Casimir bounds for a Heisenberg magnet on an infinite decorated chain of three sites per cell

Site i has spin sᵢ and spin vector Sᵢ (ħ = 1). H is the sum of h over all shifts of the site numbers by multiples of 3. Enclose the ground-state energy per cell, e₀, for
  (a) h = 3S₁·S₂ + S₁·S₅ + 5S₂·S₃ + S₂·S₆ + 5S₃·S₅, with spin 1/2 on sites 1 and 2; 1 on site 3
  (b) h = S₁·S₂ + S₁·S₅ + S₂·S₃ + S₂·S₆ + S₃·S₅, with all spins 1/2
  (c) h = S₁·S₂ + S₁·S₅ + S₂·S₃ + S₂·S₆ + S₃·S₅, with spin 3/2 on sites 1 and 2; 1/2 on site 3
  (d) h = 2S₁·S₂ + 2S₁·S₅ + 3S₂·S₃ + 2S₂·S₆ + 3S₃·S₅, with all spins 1/2

Bounds are rounded outwards (lower ones down, upper ones up). Percentages come from the rounded numbers as printed.

(a) Giving each term its own lowest eigenvalue, e₀ ≥ −14. Larger blocks can do better, and the addition of angular momenta solves some of them. Translates of a term count as the same term.

If the spins of two groups of sites add up to p ≥ q, the scalar product of their spin vectors is at least −q(p + 1). Allowing stars (a site with some of its neighbours), write h as the sum of the left sides in
  2S₅·(S₃ + S₆) ≥ −2·(1/2)·3 = −3
  2S₅·(S₃ + S₄ + S₆) ≥ −2·(1/2)·(7/2) = −7/2
  S₅·(S₁ + S₃ + S₄ + S₆ + S₉) ≥ −(1/2)·5 = −5/2
The shared terms add up: 2 + 2 + 1 = 5 for S₃·S₅, S₂·S₃; 2 + 1 = 3 for S₁·S₂. So e₀ ≥ −9. Allowing bipartite blocks (two groups with every bond between them) gains nothing.

For an upper bound, take the state, repeated every six sites, with
  S₄ + S₆ + S₇ + S₉ (spin 3) and S₅ + S₈ (spin 1) coupled to spin 2 up, with scalar product −4 and ⟨S₄ᶻ⟩ = ⟨S₇ᶻ⟩ = 4/9, ⟨S₅ᶻ⟩ = ⟨S₈ᶻ⟩ = −1/3, ⟨S₆ᶻ⟩ = ⟨S₉ᶻ⟩ = 8/9
In a group of sites at its largest spin p, Sᵢ acts as sᵢ/p times the group's spin, and an inner bond gives sᵢsⱼ. The moments follow from a rule: if spins p and q are coupled to total spin S with Sᶻ = S, the first has the mean z component [S(S+1) + p(p+1) − q(q+1)]/(2S + 2). A bond between separate factors of the state gives ⟨Sᵢᶻ⟩⟨Sⱼᶻ⟩. Two cells give e₀ ≤ [3·(−1/3) + (4/9)·(−1/3) + 5·(−2/3) + (−1/3)·(8/9) + 5·(8/9)·(−1/3) + 3·(−1/3) − 1/3 + 5·(−2/3) − 2/3 + 5·(−2/3)]/2 = −403/54 ≤ −7.4629.

Hence −9 ≤ e₀ ≤ −7.4629, a gap of 21% of the trial energy's depth below the spectrum's mean (at 0). A ring of 9 sites gives −8.558 (uncertified).

(b) Term by term, e₀ ≥ −15/4.

Allowing stars, write h as the sum of the left sides in
  S₅·(S₁ + S₃ + S₄ + S₆ + S₉) ≥ −(1/2)·(7/2) = −7/4
So e₀ ≥ −7/4 = −1.75. Allowing bipartite blocks gains nothing.

For an upper bound, take the state, repeated every six sites, with
  S₁ + S₃ + S₄ + S₆ (spin 2) and S₂ + S₅ (spin 1) coupled to spin 1 up, with scalar product −3 and ⟨S₁ᶻ⟩ = ⟨S₃ᶻ⟩ = ⟨S₄ᶻ⟩ = ⟨S₆ᶻ⟩ = 3/8, ⟨S₂ᶻ⟩ = ⟨S₅ᶻ⟩ = −1/4
Two cells give e₀ ≤ [−3/8 − 3/8 − 3/8 − 3/8 − 3/8 − 3/8 + (3/8)·(−1/4) − 3/8 + (−1/4)·(3/8) + (3/8)·(−1/4)]/2 = −93/64 ≤ −1.4531.

Hence −1.75 ≤ e₀ ≤ −1.4531, a gap of 20% of the trial energy's depth below the spectrum's mean (at 0). A ring of 12 sites gives −1.705.

(c) Term by term, e₀ ≥ −45/4.

Allowing stars, write h as the sum of the left sides in
  S₅·(S₁ + S₃ + S₄ + S₆ + S₉) ≥ −(3/2)·(11/2) = −33/4
So e₀ ≥ −33/4 = −8.25. Allowing bipartite blocks gains nothing.

For an upper bound, take the state, repeated every six sites, with
  S₄ + S₇ + S₉ (spin 7/2) and S₈ coupled to spin 2 down, with scalar product −27/4 and ⟨S₄ᶻ⟩ = ⟨S₇ᶻ⟩ = −9/7, ⟨S₈ᶻ⟩ = 1, ⟨S₉ᶻ⟩ = −3/7
  S₅ᶻ = 3/2, S₆ᶻ = −1/2
Two cells give e₀ ≤ [−81/28 + (−9/7)·(3/2) − 27/28 − 1/2 + (−3/7)·(3/2) + (−9/7)·(3/2) − 81/28 + (3/2)·(−1/2) + (3/2)·(−3/7) − 1/2]/2 = −191/28 ≤ −6.8214.

Hence −8.25 ≤ e₀ ≤ −6.8214, a gap of 21% of the trial energy's depth below the spectrum's mean (at 0).

(d) Term by term, e₀ ≥ −9.

Allowing stars, write h as the sum of the left sides in
  S₅·(S₃ + S₆) ≥ −(1/2)·2 = −1
  2S₅·(S₁ + S₃ + S₄ + S₆ + S₉) ≥ −2·(1/2)·(7/2) = −7/2
Here 1 + 2 = 3 for S₃·S₅, S₂·S₃. So e₀ ≥ −9/2 = −4.5. Allowing bipartite blocks gains nothing.

For an upper bound, take the state, repeated every six sites, with
  S₁ + S₃ + S₄ + S₆ (spin 2) and S₂ + S₅ (spin 1) coupled to spin 1 up, with scalar product −3 and ⟨S₁ᶻ⟩ = ⟨S₃ᶻ⟩ = ⟨S₄ᶻ⟩ = ⟨S₆ᶻ⟩ = 3/8, ⟨S₂ᶻ⟩ = ⟨S₅ᶻ⟩ = −1/4
Two cells give e₀ ≤ [2·(−3/8) + 2·(−3/8) + 3·(−3/8) + 2·(−3/8) + 3·(−3/8) + 2·(−3/8) + 2·(3/8)·(−1/4) + 3·(−3/8) + 2·(−1/4)·(3/8) + 3·(3/8)·(−1/4)]/2 = −225/64 ≤ −3.5156.

Hence −4.5 ≤ e₀ ≤ −3.5156, a gap of 28% of the trial energy's depth below the spectrum's mean (at 0). A ring of 12 sites gives −4.124.